A strict-correlation bound on the ground state of four electrons hopping on 7 sites of a kagome lattice

A finite lattice model has four spin-polarized electrons, at most one per site. Along two unit vectors at 60°, the sites are A (3,0), B (1,1), C (2,1), D (3,1), E (1,2), F (0,3), G (1,3):

     A
  B C D
   E
  F G

The gate-screened pair energy 200(1/r − 1/√(r² + 9)) is rounded to w = 137, 58, 45, 26, 20 at squared distances r² = 1, 3, 4, 7, 9. A neutralizing background, −(4/7)Σ_j w_ij, gives the rounded site energies v = A −242, B −274, C −372, D −256, E −372, F −242, G −256. With n_i counting the particles on site i, the Hamiltonian is Ĥ = T + Σ v_i n_i + W, where W is the total repulsion and T hops with amplitude −t = −50 along the bonds AC, AD, BC, BE, CD, CE, EF, EG, FG. E₀ is its lowest eigenvalue.

Bounds are rounded outwards (lower ones down, upper ones up). Gaps come from the printed numbers.

The pair energies are
   B   C   D   E   F   G
A 58 137 137  45  20  26
B    137  45 137  58  45
C        137 137  45  58
D             58  26  45
E                137 137
F                    137

Upper bounds. Without hopping, the best configuration (list of occupied sites) is ACEF, with repulsion 137 + 45 + 20 + 137 + 45 + 137 = 521 and site energy −1228, so E₀ ≤ −707. A trial vector from diagonalizing 35 states gives E₀ ≤ −869.40, with ⟨n⟩ = A 0.56, B 0.64, C 0.43, D 0.69, E 0.43, F 0.56, G 0.69. Gaps are relative to the 162.40 that hopping gains.

Lower bounds. For any potential u, Ĥ = (T + Σ (v_i + u_i) n_i) + (W − Σ u_i n_i). The first part describes free fermions, and is at least the sum of its lowest filled levels, which are rounded down here. The second is classical, and is at least its minimum over the 35 configurations.
1. Take u = 0. The filled levels sum to −475.25 − 382.26 − 288.89 − 239.56 = −1385.96. The classical minimum is 344, at ABDF (tied with ABFG). So E₀ ≥ −1041.96 (gap 106%).
2. Take u = −v, which leaves bare hopping. The filled levels sum to −140.69 − 86.61 − 26.47 + 50.00 = −203.77. The classical minimum is 521 − 1228 = −707, at ACEF. So E₀ ≥ −910.77 (gap 25%).
3. Take the mean field of the trial occupations, Σ_{j≠i} w_ij ⟨n_j⟩, rounded and shifted: u = (4, 10, 148, 0, 148, 4, 0). The filled levels sum to −378.90 − 329.72 − 280.79 − 197.04 = −1186.45. The classical minimum is 521 − 304 = 217, at ACEF. So E₀ ≥ −969.45 (gap 62%).
4. Maximize over u, which is Kohn–Sham theory with the strictly correlated functional, and round: u = (0, 25, 111, 19, 111, 0, 19). The filled levels sum to −393.62 − 331.16 − 270.93 − 189.68 = −1185.39. The classical minimum is 356 − 63 = 293, at ABDG (tied with ABEG, ACFG, ADEF, BCDF, BCDG, BDEG and BDFG). So E₀ ≥ −892.39 (gap 14%).

Before u is rounded, mixtures of the free ground states and of the classical minima share one density, A 0.68, B 0.57, C 0.45, D 0.58, E 0.45, F 0.68, G 0.58 (uncertified; rounding makes them total 3.99). The gap of 22.99 has two sources: the trial vector lies 7.95 above step 4's sum of levels and 15.04 above its classical minimum. Eight of the vector's likeliest configurations are
configuration | repulsion W | Σu | W − Σu above its minimum | probability
ABDF | 58 + 137 + 20 + 45 + 58 + 26 = 344 | 44 | 7 | 0.072
ABFG | 58 + 20 + 26 + 58 + 45 + 137 = 344 | 44 | 7 | 0.072
ABDG | 58 + 137 + 26 + 45 + 45 + 45 = 356 | 63 | 0 | 0.070
BDFG | 45 + 58 + 45 + 26 + 45 + 137 = 356 | 63 | 0 | 0.070
BCDG | 137 + 45 + 45 + 137 + 58 + 45 = 467 | 174 | 0 | 0.064
BDEG | 45 + 137 + 45 + 58 + 45 + 137 = 467 | 174 | 0 | 0.064
ABEG | 58 + 45 + 26 + 137 + 45 + 137 = 448 | 155 | 0 | 0.061
BCDF | 137 + 45 + 58 + 137 + 45 + 26 = 448 | 155 | 0 | 0.061

Changing the hopping, with u optimized anew and each gap relative to that hopping's gain:
t | E₀ ≥, with u = 0 | E₀ ≥, best u | E₀ ≤ | gap
3 | −930.9 | −712.44 | −710.57 | 52%
8 | −935.0 | −728.85 | −722.66 | 40%
30 | −981.4 | −812.52 | −792.80 | 23%
50 | −1042.0 | −892.39 | −869.40 | 14%
80 | −1138.3 | −1014.16 | −988.59 | 9.1%
300 | −1992.6 | −1910.23 | −1881.05 | 2.5%